Temple and Schur bounds for Ni₄ as a butterfly

All 4 sites are Ni²⁺ (s = 1). H = Σ J Sᵢ·Sⱼ over 5 bonds (model values, cm⁻¹):
J = 20 on 1–2
J = 9 on 1–3, 1–4
J = 8 on 2–4
J = 7 on 2–3
Bound E(S), the lowest energy of total spin S, and find the ground state's spin.

Bounds are rounded outwards (lower ones down, upper ones up), and the squared elements w and the terms of Schur's sum are rounded up. Errors and differences come from the printed numbers.

With S(…) summing spins, H is H₀ = 20 S₁·S₂ + 8 S(1,2)·S(3,4) plus V = S₁·S₃ + S₁·S₄ − S₂·S₃. If S(1,2) and S(3,4) have spins a and b, H₀ has Kambe's levels ε = 6 a(a+1) − 4 b(b+1) + 4 S(S+1) − 40. Piece by piece,
  S₁·S(3,4) ≥ −1×(2 + 1) = −3
  −S₂·S₃ ≥ −1×1 = −1
So V ≥ −3 − 1 = −4.

By Weyl, a sector's nth level is at least its nth ε − 4; ρ is this bound for n = 2. Its first Kambe state has ⟨H⟩ = η ≥ E, where each bond of V adds J × projection factors × the dot product of the groups it joins. V's squared elements w to other states follow from 6j symbols, and only nonzero ones are listed. Temple gives E ≥ η − Σw/(ρ − η) if η < ρ. The Schur complement gives E ≥ L if L < ρ and Σ w/(ε − 4 − L) ≤ η − L.

S = 1, 6 multiplets: (a, b) = (1, 2) at ε = −44, (0, 1) at −40, (1, 1) at −28, (1, 0) at −20, …
  η = −44 + 1×(1/2)×(1/2)×(−3) + 1×(1/2)×(1/2)×(−3) − 1×(1/2)×(1/2)×(−3) = −44.75, and ρ = −44.
  To (0, 1) at −40: w = (1 − 1 + 1)²×5/9 < 0.5556
  To (1, 1) at −28: w = (1 − 1 − 1)²×5/48 < 0.1042
  To (2, 2) at −20: w = (1 + 1 + 1)²×3/16 = 1.6875
  To (2, 1) at −4: w = (1 − 1 + 1)²×1/144 < 0.006945
  Temple: E ≥ −44.75 − 2.354245/0.75 ≥ −47.889.
  Schur: L = −45.274 works, as 0.5556/1.274 + 0.1042/13.274 + 1.6875/21.274 + 0.006945/37.274 ≤ 0.4362 + 0.0079 + 0.0794 + 0.0002 = 0.5237 ≤ 0.524.

S = 0, 3 multiplets: (a, b) = (0, 0) at ε = −40, (1, 1) at −36, (2, 2) at −28.
  η = −40 + 0 + 0 + 0 = −40, and ρ = −40.
  To (1, 1) at −36: w = (1 − 1 + 1)²×4/3 < 1.334
  Temple fails, as η ≥ ρ.
  Schur: L = −41.155 works, as 1.334/1.155 ≤ 1.155 ≤ 1.155.

S = 2, 6 multiplets: (a, b) = (0, 2) at ε = −40, (1, 2) at −28, (1, 1) at −12, (2, 2) at −4, …
  η = −40 + 0 + 0 + 0 = −40, and ρ = −32.
  To (1, 2) at −28: w = (1 + 1 + 1)²×1 = 9
  To (1, 1) at −12: w = (1 − 1 + 1)²×1/3 < 0.33334
  Temple: E ≥ −40 − 9.33334/8 ≥ −41.167.
  Schur: L = −41.012 works, as 9/9.012 + 0.33334/25.012 ≤ 0.99867 + 0.01333 = 1.012 ≤ 1.012.

Diagonalization certifies −44.956996 ≤ E(1) ≤ −44.956995. Errors from that upper end, relative to η − E ≈ −44.75 + 44.956995 = 0.206995, with Schur and Ritz keeping the lowest Kambe states exactly:
  Weyl: ≥ −48 (1470%)
  Temple: ≥ −47.889 (1416%)
  1 state: ≥ −45.274 (153%), ≤ −44.75 (100%)
  2 states: ≥ −44.971 (6.8%), ≤ −44.864 (45%)
  3 states: ≥ −44.9665 (4.6%), ≤ −44.885 (35%)
  5 states: ≥ −44.956998 (<0.01%), ≤ −44.956980 (<0.01%)
With the true second level, about −40.135, in place of ρ, Temple's formula would give −44.75 − 2.354245/4.615 ≈ −45.260, an error of 146%.

For other spins Weyl gives E(3) ≥ −8 from (1, 2), E(4) ≥ 48 from (2, 2). So S = 1 is lowest, by between −41.155 + 44.956995 = 3.801995 and −40 + 44.956996 = 4.956996 cm⁻¹.